Which excitation classes a density-matrix bound needs: nitrophosphaethyne (CNO₂P), (10e, 8o)

The model geometry is planar C2v, with these bond lengths in Å: C–P 1.56; C–N 1.37; each N–O 1.22. Angles: P–C–N 180°, O1–N–C 117°. H is the Coulomb Hamiltonian of 10 electrons in the 8 natural orbitals of a ¹A₁ CASSCF/cc-pVDZ solution, with 17 inner orbitals (11 a₁, 1 b₁, 5 b₂) kept full. This finite model is defined by its integrals in double precision, and its lower bounds say nothing about the continuum.

Orbitals (C2v labels; main atomic weights):
1 (a₁): on P; P 3s 49%, P 3p 36%
2 (b₁): π(N–O); N 2p 60%, O 2p 38%
3 (b₁): π(C–P); C 2p 49%, P 3p 47%
4 (b₂): in-plane π(C–P); C 2p 50%, P 3p 49%
5 (a₂): nonbonding π; O 2p 99%
6 (b₁): π*(N–O); O 2p 52%, N 2p 28%
7 (b₂): in-plane π*(C–P); P 3p 51%, C 2p 47%
8 (b₁): π*(C–P, C–N); C 2p 44%, P 3p 38%

The determinant Φ with occupations |22222000⟩ lies at −582.5695 hartree. E is H's lowest singlet eigenvalue, in millihartree (mEh) from there, and −E will be called the correlation energy. If operators are sorted by whether each index is filled or empty in Φ, which classes tighten the lower bound?

Energy bounds are rounded outwards (lower ones down, upper ones up). The gaps and percentages that follow come from the printed numbers.

⟨H⟩ is linear in the one- and two-electron density matrices (the moments), so its minimum under conditions that every state obeys is a lower bound, here certified in interval arithmetic. The minimizing moments are called the optimum. With annihilators a, occupations n = a†a and their total N, ⟨B†B⟩ ≥ 0 for any linear combination B of monomials aa (D), a†a† (Q) or a†a (G). For aaa (T1) or a†aa (T2), the three-electron terms cancel in ⟨B†B + BB†⟩ ≥ 0. The moments are spin-invariant, and obey the sum rules ⟨X(N − 10)⟩ = ⟨XS_z⟩ = 0 for X = 1 or a†a.

Full CI (326 ¹A₁ functions) gives a state Ψ with the leading weights |22222000⟩ 0.843, |22220200⟩ 0.056, |22202020⟩ 0.024, |22112011⟩ 0.020, |22022002⟩ 0.013, |22022101⟩ 0.0075 and occupations 1.989, 1.988, 1.916, 1.912, 1.861, 0.162, 0.093, 0.079. Ψ proves E ≤ −138.921 and is numerically exact, so a lower bound's gap to that is its own slack. DQG gives E ≥ −146.89 in 0.3 s, a gap of 7.969 mEh, or 5.7% of the correlation energy.

Write o for an annihilator on the filled orbitals 1, 2, 3, 4 and 5, and v for one on the empty 6, 7 and 8. The column Φ has ⟨B†B⟩, or ⟨B†B + BB†⟩, in Φ for a monomial B on distinct spin orbitals. Moments are uncertified. Barring one class of monomials from the B of DQG gives:
class | monomials | Φ | E ≥ without it | factor on the gap
oo (D) | C(10,2) = 45 | 1 | −148.62 | ×1.22
ov (D) | 10×6 = 60 | 0 | −147.30 | ×1.05
vv (D) | C(6,2) = 15 | 0 | −148.62 | ×1.22
o†o† (Q) | C(10,2) = 45 | 0 | −178.9 | ×5.02
o†v† (Q) | 10×6 = 60 | 0 | −158.10 | ×2.41
v†v† (Q) | C(6,2) = 15 | 1 | −175.4 | ×4.58
o†o (G) | 10×10 = 100 | 0 | −235.5 | ×12.1
o†v (G) | 10×6 = 60 | 0 | −388 | ×31.3
v†o (G) | 6×10 = 60 | 1 | −379 | ×30.1
v†v (G) | 6×6 = 36 | 0 | −266.9 | ×16.1

Without oo, the optimum violates D, for example on orbitals 3 [π(C–P)] and 8 [π*(C–P, C–N)]. Take B₁ = a₃↓a₃↑ and B₂ = a₈↓a₈↑.
rounded mean of | Ψ | optimum
B₁†B₁ = n₃↑n₃↓ | 0.943 | 0.944
B₂†B₂ = n₈↑n₈↓ | 0.019 | 0.015
B₁†B₂ = a†₃↑a†₃↓a₈↓a₈↑ | −0.119 | −0.144
In the last column the cross term's size exceeds the Cauchy–Schwarz limit √(0.944×0.015) = 0.119. For B = B₁ + 5B₂, ⟨B†B⟩ = 0.944 + 25×0.015 − 10×0.144 = −0.121, against 0.228 in Ψ.

Without o†o†, the optimum violates Q, for example on orbitals 5 [nonbonding π] and 6 [π*(N–O)]. Take B₁ = a†₆↑a†₆↓ and B₂ = a†₅↑a†₅↓.
rounded mean of | Ψ | optimum
B₁†B₁ = (1−n₆↑)(1−n₆↓) = 1 − n₆↑ − n₆↓ + n₆↑n₆↓ | 0.906 | 0.848
B₂†B₂ = (1−n₅↑)(1−n₅↓) = 1 − n₅↑ − n₅↓ + n₅↑n₅↓ | 0.069 | 0.049
B₁†B₂ = a₆↓a₆↑a†₅↑a†₅↓ = a†₅↑a†₅↓a₆↓a₆↑ | −0.235 | −0.248
In the last column the cross term's size exceeds the Cauchy–Schwarz limit √(0.848×0.049) = 0.204. For B = B₁ + 3B₂, ⟨B†B⟩ = 0.848 + 9×0.049 − 6×0.248 = −0.199, against 0.117 in Ψ.

Without o†v, the optimum violates G, for example on orbitals 3 [π(C–P)], 4 [in-plane π(C–P)], 7 [in-plane π*(C–P)] and 8 [π*(C–P, C–N)]. Take B₁ = a†₇↓a₄↓, B₂ = a†₄↑a₇↑ and B₃ = a†₃↑a₈↑.
rounded mean of | Ψ | optimum
B₁†B₁ = n₄↓(1−n₇↓) = n₄↓ − n₄↓n₇↓ | 0.951 | 0.829
B₂†B₂ = (1−n₄↑)n₇↑ = n₇↑ − n₄↑n₇↑ | 0.042 | 0.160
B₃†B₃ = (1−n₃↑)n₈↑ = n₈↑ − n₃↑n₈↑ | 0.031 | 0.137
B₁†B₂ = a†₄↓a₇↓a†₄↑a₇↑ = a†₄↑a†₄↓a₇↓a₇↑ | −0.163 | −0.366
B₁†B₃ = a†₄↓a₇↓a†₃↑a₈↑ = −a†₃↑a†₄↓a₈↑a₇↓ | −0.086 | −0.330
B₂†B₃ = a†₇↑a₄↑a†₃↑a₈↑ = −a†₃↑a†₇↑a₈↑a₄↑ | 0.027 | −0.001
For B = B₁ + B₂ + B₃, the last column gives ⟨B†B⟩ = 0.829 + 0.160 + 0.137 − 2×0.366 − 2×0.330 − 2×0.001 = −0.268, against 0.580 in Ψ.

Now add one three-index class to DQG. An eigenvalue is the least value of a condition's mean square over B with coefficients of norm 1, here at the DQG optimum (– if above −10⁻⁵).
class | monomials | Φ | eigenvalue | E ≥ | gap closed
ooo (T1) | C(10,3) = 120 | 1 | – | −146.89 | 0%
oov (T1) | C(10,2)×6 = 270 | 0 | −0.0069 | −146.09 | 10%
ovv (T1) | 10×C(6,2) = 150 | 0 | −0.0040 | −146.61 | 3.5%
vvv (T1) | C(6,3) = 20 | 1 | – | −146.89 | 0%
o†oo (T2) | 10×C(10,2) = 450 | 0 | −0.0023 | −146.83 | 0.8%
o†ov (T2) | 10×10×6 = 600 | 0 | −0.0076 | −145.22 | 21%
o†vv (T2) | 10×C(6,2) = 150 | 1 | – | −146.89 | 0%
v†oo (T2) | 6×C(10,2) = 270 | 1 | – | −146.89 | 0%
v†ov (T2) | 6×10×6 = 360 | 0 | −0.0090 | −146.14 | 9.4%
v†vv (T2) | 6×C(6,2) = 90 | 0 | −0.0027 | −146.87 | 0.3%

Within o†ov, the DQG optimum violates T2, for example on orbitals 3 [π(C–P)], 4 [in-plane π(C–P)] and 7 [in-plane π*(C–P)]. Take B₁ = a†₃↓a₇↓a₄↑ and B₂ = a†₃↑a₇↑a₄↑ (braces are anticommutators).
rounded mean of | Ψ | DQG
{B₁†, B₁} = (1−n₃↓)n₄↑n₇↓ + n₃↓(1−n₄↑)(1−n₇↓) = n₃↓ − n₃↓n₄↑ − n₃↓n₇↓ + n₄↑n₇↓ | 0.0076 | 0.0049
{B₂†, B₂} = (1−n₃↑)n₄↑n₇↑ + n₃↑(1−n₄↑)(1−n₇↑) | 0.0041 | 0.0049
{B₁†, B₂} = −[n₄↑ + (1−n₄↑)]a†₃↑a†₇↓a₇↑a₃↓ = −a†₃↑a†₇↓a₇↑a₃↓ | −0.0045 | −0.0065
In the last column the cross term's size exceeds the Cauchy–Schwarz limit √(0.0049×0.0049) = 0.0049. For B = B₁ + B₂, ⟨B†B + BB†⟩ = 0.0049 + 0.0049 − 2×0.0065 = −0.0032, against 0.0027 in Ψ. Alone, this 2×2 block gives E ≥ −146.87, closing 0.3% of the gap.

Two classes in the same B also bring their cross terms. The best six of the 21 pairs within T1 or T2:
pair | their separate shares | E ≥ | gap closed
o†ov with v†ov | 21% and 9.4% | −144.23 | 33%
o†ov with v†oo | 21% and 0% | −144.25 | 33%
o†oo with v†ov | 0.8% and 9.4% | −144.41 | 31%
o†oo with o†ov | 0.8% and 21% | −144.41 | 31%
o†ov with v†vv | 21% and 0.3% | −144.65 | 28%
ooo with ovv | 0% and 3.5% | −145.06 | 23%

Across o†ov and v†ov, the DQG optimum violates T2, for example on orbitals 3 [π(C–P)], 5 [nonbonding π], 6 [π*(N–O)] and 8 [π*(C–P, C–N)]. Take B₁ = a†₆↓a₈↑a₃↑ and B₂ = a†₅↓a₈↑a₅↑.
rounded mean of | Ψ | DQG
{B₁†, B₁} = n₃↑(1−n₆↓)n₈↑ + (1−n₃↑)n₆↓(1−n₈↑) = n₆↓ − n₃↑n₆↓ + n₃↑n₈↑ − n₆↓n₈↑ | 0.00606 | 0.00627
{B₂†, B₂} = n₅↑(1−n₅↓)n₈↑ + (1−n₅↑)n₅↓(1−n₈↑) | 0.00009 | 0.00011
{B₁†, B₂} = −[n₈↑ + (1−n₈↑)]a†₃↑a†₅↓a₆↓a₅↑ = −a†₃↑a†₅↓a₆↓a₅↑ | 0.00001 | 0.00151
In the last column the cross term's size exceeds the Cauchy–Schwarz limit √(0.00627×0.00011) = 0.00083. For B = B₁ − 3B₂, ⟨B†B + BB†⟩ = 0.00627 + 9×0.00011 − 6×0.00151 = −0.00180, against 0.00681 in Ψ. Alone, this 2×2 block gains next to nothing.

Across o†ov and v†oo, the DQG optimum violates T2, for example on orbitals 2 [π(N–O)], 5 [nonbonding π], 6 [π*(N–O)] and 8 [π*(C–P, C–N)]. Take B₁ = a†₆↓a₅↑a₂↑, B₂ = a†₂↓a₈↑a₅↑ and B₃ = a†₅↓a₈↑a₂↑.
rounded mean of | Ψ | DQG
{B₁†, B₁} = n₂↑n₅↑(1−n₆↓) + (1−n₂↑)(1−n₅↑)n₆↓ = n₆↓ + n₂↑n₅↑ − n₂↑n₆↓ − n₅↑n₆↓ | 0.9134 | 0.9079
{B₂†, B₂} = (1−n₂↓)n₅↑n₈↑ + n₂↓(1−n₅↑)(1−n₈↑) | 0.0641 | 0.0678
{B₃†, B₃} = n₂↑(1−n₅↓)n₈↑ + (1−n₂↑)n₅↓(1−n₈↑) | 0.0112 | 0.0062
{B₁†, B₂} = −[n₅↑ + (1−n₅↑)]a†₂↑a†₂↓a₈↑a₆↓ = −a†₂↑a†₂↓a₈↑a₆↓ | −0.0279 | −0.0306
{B₁†, B₃} = [n₂↑ + (1−n₂↑)]a†₅↑a†₅↓a₈↑a₆↓ = a†₅↑a†₅↓a₈↑a₆↓ | 0.0619 | 0.0636
{B₂†, B₃} = −[n₈↑ + (1−n₈↑)]a†₅↑a†₅↓a₂↓a₂↑ = −a†₅↑a†₅↓a₂↓a₂↑ | −0.0185 | −0.0197
For B = B₁ − 3B₂ − 11B₃, the last column gives ⟨B†B + BB†⟩ = 0.9079 + 9×0.0678 + 121×0.0062 + 6×0.0306 − 22×0.0636 − 66×0.0197 = −0.2475, against 0.4301 in Ψ. Alone, this 3×3 block gives E ≥ −146.85, closing 0.5% of the gap.

From the best pair, classes are added according to the eigenvalue that they expose at the last optimum.
added | eigenvalue | spin-adapted operators | E ≥ | gap over −E | DQG gap closed | seconds
o†ov, v†ov | −0.0097 | 360 | −144.23 | 3.8% | 33% | 0.6
o†oo | −0.0036 | 535 | −143.04 | 3.0% | 48% | 1.1
o†vv | −0.0041 | 595 | −141.41 | 1.8% | 69% | 2.0
v†oo | −0.0023 | 700 | −140.651 | 1.2% | 78% | 2.6
v†vv | −0.0015 | 736 | −139.913 | 0.71% | 88% | 2.9
ooo, oov, ovv, vvv | not calculated | 960 | −139.913 | 0.71% | 88% | 2.0

With 38% of the operators, o†ov and v†ov bring 38% of what all of T1 and T2 bring.